How low can the lattice energy of rigid-ion Ag₂GeF₆ be, over all crystal structures?

Ions are modelled as classical hard spheres with central point charges: Ag⁺ of radius 1.15 Å, Ge⁴⁺ of radius 0.5 Å and F⁻ of radius 1.35 Å. Two ions that don't overlap have the energy Z_i Z_j/r, with r in Å, so the unit is e²/(4πε₀ Å), about 14.4 eV. The radii only define a model, which needn't reproduce a real compound. Bound E₀, the infimum of the Ewald energy per formula unit over all periodic arrangements with the composition Ag₂GeF₆, at any density and with any cell.

Bounds are rounded outwards (lower ones down, upper ones up), and the separate crystals' energies up. Gaps come from the printed bounds, as does the final percentage saved, which is rounded up.

Onsager spreads each charge over its ion's surface. By Newton's theorem no pair energy changes, and the total with the self-energies Z²/(2R) is a nonnegative field energy. So E₀ ≥ −(2/1.15 + 16/0.5 + 6/1.35)/2 ≈ −(1.7391 + 32 + 4.4444)/2 ≥ −19.1. Shells of like sign may overlap, since that only lowers their repulsion. So the cations' shells can grow by δ if the anions' shrink by δ. The best δ solves 2/(1.15 + δ)² + 16/(0.5 + δ)² = 6/(1.35 − δ)², and δ = 0.66 gives E₀ ≥ −(2/1.81 + 16/1.16 + 6/0.69)/2 ≈ −(1.105 + 13.7931 + 8.6957)/2 ≥ −11.80.

The contact distances are Ag–Ag 2.3, Ag–Ge 1.65, Ag–F 2.5, Ge–Ge 1, Ge–F 1.85, F–F 2.7, and the radius ratios are 0.85 and 0.37. Each structure type (or its antitype) below has its free parameters tuned within a range and is shrunk until ions touch. Only the nearest shells are listed.
type | F around Ag | F around Ge | touching, to 0.5% | volume (Å³) | E, at most
K₂PtCl₆ | 12 at 3.14, 12 at 5.17 | 6 at 1.91, 24 at 5.08 | F–F | 173 | −8.400
The first is Fm-3m with a = 8.839, Ag at (1/4, 1/4, 1/4), Ge at (0, 0, 0), F at (0.216, 0, 0). Separate crystals, 2 AgF (CsCl type, −0.705 each) + GeF₄ (SnF₄ type, −7.267), give −8.677, which is lower.
The K₂PtCl₆ type lies 3.4 above the better smearing bound. No shells overlap in it, so all of that is field energy.

More generally, replace each pair energy by a smooth h_ij(r) that is no larger beyond contact. If the matrix of Fourier transforms ĥ_ij(k) is positive semidefinite, the sum of h over all pairs and self-pairs is a sum of squares over k, so E₀ ≥ −[2h_AgAg(0) + h_GeGe(0) + 6h_FF(0)]/2. A semidefinite program takes h_ij as a Gaussian-smoothed pair energy plus a polynomial in r² times a Gaussian, and interval arithmetic verifies it. Its dual is the relaxed optimum, a set of neighbour shells (uncertified, and counted only above 0.02 neighbours) that no crystal need have. Gaps are relative to the best lattice energy found.
method | F touching Ag | F touching Ge | h_AgAg(0), h_GeGe(0), h_FF(0) | lower bound | gap | seconds (per Gaussian width)
ionic radii | – | – | 0.870, 32.000, 0.741 | −19.1 | 120% | –
shifted radii | – | – | 0.552, 13.793, 1.449 | −11.80 | 36% | –
degree 3 | 0 | 9.69 | 0.477, 9.806, 1.469 | −9.79 | 13% | 1.1
degree 7 | 2.07 | 8.64 | 0.4437, 9.8952, 1.3913 | −9.566 | 10% | 1.8
degree 15 | 2.05 | 8.56 | 0.4409, 9.8893, 1.3866 | −9.546 | 10% | 3.9
degree 23 | 2.06 | 8.56 | 0.4409, 9.8895, 1.3864 | −9.545 | 10% | 7.2
So −9.545 ≤ E₀ ≤ −8.677.

nearest shells | relaxed optimum | K₂PtCl₆ type
Ag around Ag | 6.01 at 5.97, 271 at 9.04 | 6 at 4.42, 12 at 6.25
Ge around Ag | 1.64 at 4.28, 0.31 at 5.27 | 4 at 3.83, 12 at 7.33
F around Ag | 2.06 at 2.50, 6.56 at 4.49 | 12 at 3.14, 12 at 5.17
Ge around Ge | 7.12 at 3.64, 7.95 at 4.55 | 12 at 6.25, 6 at 8.84
F around Ge | 8.56 at 1.85, 35.3 at 3.84 | 6 at 1.91, 24 at 5.08
F around F | 12 at 2.70, 14.1 at 4.12 | 4 at 2.70, 4 at 3.55
Without the hard cores between like charges, the bound falls to −10.62, and the optimum has F–F pairs at 1.85.

So forming Ag₂GeF₆ from the separate crystals above can save at most 11% of their lattice energy.